The scattering length of the potential e^(−r) − r²e^(−2r) in the s wave, bounded by its Born series

In the continuum in three dimensions, H = −∇² + g v(r) (ħ = 1, mass ½), with v(r) = e^(−r) − r²e^(−2r). At zero energy and ℓ = 0 the radial function R approaches 1 − a/r. How tightly do N Born terms confine a at g = −1.9 and g = 60, and what changes with v multiplied by e^(−r)?

Bounds are rounded outwards (lower ones down, upper ones up), as is the limit on the eigenvalues x, but coefficients in formulas go to the nearest. Percentages, except shares of μ, come from the printed numbers.

Expand r R = Σ(−g)ⁿfₙ from the free solution f₀ = r. Later orders are bounded and solve −fₙ₊₁″ = v fₙ with fₙ₊₁(0) = 0. Then a = m₀g − m₁g² + m₂g³ − …, with mₙ = fₙ₊₁(∞).

v f₀ = r e^(−r) − r³e^(−2r)
f₁ = 5/4 − (2 + r)e^(−r) + (3/4 + 9r/8 + 3r²/4 + r³/4)e^(−2r)
m₀ = 5/4 = 1.25
v f₁ = 5e^(−r)/4 − (2 + r + 5r²/4)e^(−2r) + (3/4 + 9r/8 + 11r²/4 + 5r³/4)e^(−3r) − (3r²/4 + 9r³/8 + 3r⁴/4 + r⁵/4)e^(−4r)
f₂ = 148693/331776 − 5e^(−r)/4 + (39/32 + 7r/8 + 5r²/16)e^(−2r) − (40/81 + 175r/216 + 7r²/12 + 5r³/36)e^(−3r) + (315/4096 + 477r/2048 + 81r²/256 + 57r³/256 + 11r⁴/128 + r⁵/64)e^(−4r)
m₁ = 148693/331776 ≈ 0.4481729
m₂ ≈ 0.1785386, m₃ ≈ 0.07249540, m₄ ≈ 0.02955666, m₅ ≈ 0.01206133, m₆ ≈ 0.004922947

These are moments of a positive measure μ on the eigenvalues x of the Birman–Schwinger kernel K = √v (−∇²)⁻¹ √v, and a = ∫ g dμ/(1 + gx). Here Tr K = 5/8 = 0.625 and Tr K² = 4909/27648 ≈ 0.17755, which exceeds each x², so 0 < x < 1/2.3. For g > −2.3, Jensen's inequality for dμ shows that (5g/4)/(1 + 148693g/414720) is below a for repulsion and above it for attraction. For x dμ it gives a ≤ 5g/4 − (148693g²/331776)/(1 + 0.398370g). For (1 − 2.3x)dμ, whose mean is (m₁ − 2.3m₂)/(m₀ − 2.3m₁) ≈ 0.171230, it gives a ≥ 0.361619g/(1 + 0.171230g) + 0.888381g/(1 + 10g/23). With m₀m₂ − m₁² ≈ 0.022314, m₀m₃ − m₁m₂ ≈ 0.010603 and m₁m₃ − m₂² ≈ 0.00061444, the two-point Gauss rule sharpens the first formula to (5g/4 + 0.145790g²)/(1 + 0.475170g + 0.0275358g²). Decimals are shown rounded, while these formulas, the Born sums and the bounds use unrounded ones. The tables use such rules for N moments, fixing nodes at the ends of the range as needed (Radau, Lobatto), and gaps are relative to a as found by direct integration.

At g = −1.9 the sector has no bound state, since 1.9 < 2.3:
N | Born sum | lower | upper | gap
1 | −2.375 | −13.66 | −2.37 | 120%
2 | −3.993 | −11.68 | −7.45 | 45%
3 | −5.218 | −10.73 | −9.03 | 18%
4 | −6.162 | −10.08 | −9.404 | 7.2%
5 | −6.894 | −9.492 | −9.42114 | 0.75%
6 | −7.462 | −9.4262 | −9.422077 | 0.044%
7 | −7.902 | −9.422190 | −9.42209723 | 0.00098%
Direct integration (uncertified) gives −9.42209779, so the four-term sum misses by 35% and the Gauss rule by 0.19%.

At g = 60 the series diverges, its radius being below m₀/m₁ ≈ 2.789:
N | Born sum | lower | upper | gap
1 | 75.00 | 2.76 | 75.0 | 1400%
2 | −1538 | 3.33 | 15.5 | 236%
3 | 37030 | 3.89 | 10.21 | 122%
4 | −902500 | 4.66 | 8.89 | 82%
5 | 2.208×10⁷ | 4.70 | 5.64 | 18%
6 | −5.407×10⁸ | 5.088 | 5.60 | 9.9%
7 | 1.324×10¹⁰ | 5.093 | 5.207 | 2.2%
Direct integration (uncertified) gives 5.166, so the upper bound has 88% of the slack at N = 4.

With v multiplied by e^(−r):
v f₀ = r e^(−2r) − r³e^(−3r)
f₁ = 49/324 − (1/4 + r/4)e^(−2r) + (8/81 + 2r/9 + 2r²/9 + r³/9)e^(−3r)
m₀ = 49/324 ≈ 0.1512346
v f₁ = 49e^(−2r)/324 − 49r²e^(−3r)/324 − (1/4 + r/4)e^(−4r) + (8/81 + 2r/9 + 17r²/36 + 13r³/36)e^(−5r) − (8r²/81 + 2r³/9 + 2r⁴/9 + r⁵/9)e^(−6r)
f₂ = 4660049/291600000 − 49e^(−2r)/1296 + (49/4374 + 49r/2187 + 49r²/2916)e^(−3r) + (3/128 + r/64)e^(−4r) − (7499/506250 + 43r/1250 + 163r²/4500 + 13r³/900)e^(−5r) + (35/17496 + 53r/5832 + r²/54 + 19r³/972 + 11r⁴/972 + r⁵/324)e^(−6r)
m₁ = 4660049/291600000 ≈ 0.01598096
m₂ ≈ 0.001884442, m₃ ≈ 0.0002256956
Now Tr K = 19/108 ≈ 0.17593 and Tr K² = 661699/43740000 ≈ 0.015128, so 0 < x < 1/8.1. For g > −8.1, 0.0297068g/(1 + 0.0329062g) + 0.121528g/(1 + 10g/81) ≤ a ≤ 49g/324 − 0.0159810g²/(1 + 0.117918g). At g = −1.9 that is −0.361871 ≤ a ≤ −0.361694, around the integrated −0.36177329, a gap of 0.049% instead of 18%. The Gauss rule (49g/324 + 0.00454594g²)/(1 + 0.135729g + 0.00188209g²) gives a ≤ −0.36177250. Numerically, the largest x is 1/8.322 instead of 1/2.450, and its share of μ 86% instead of 85%.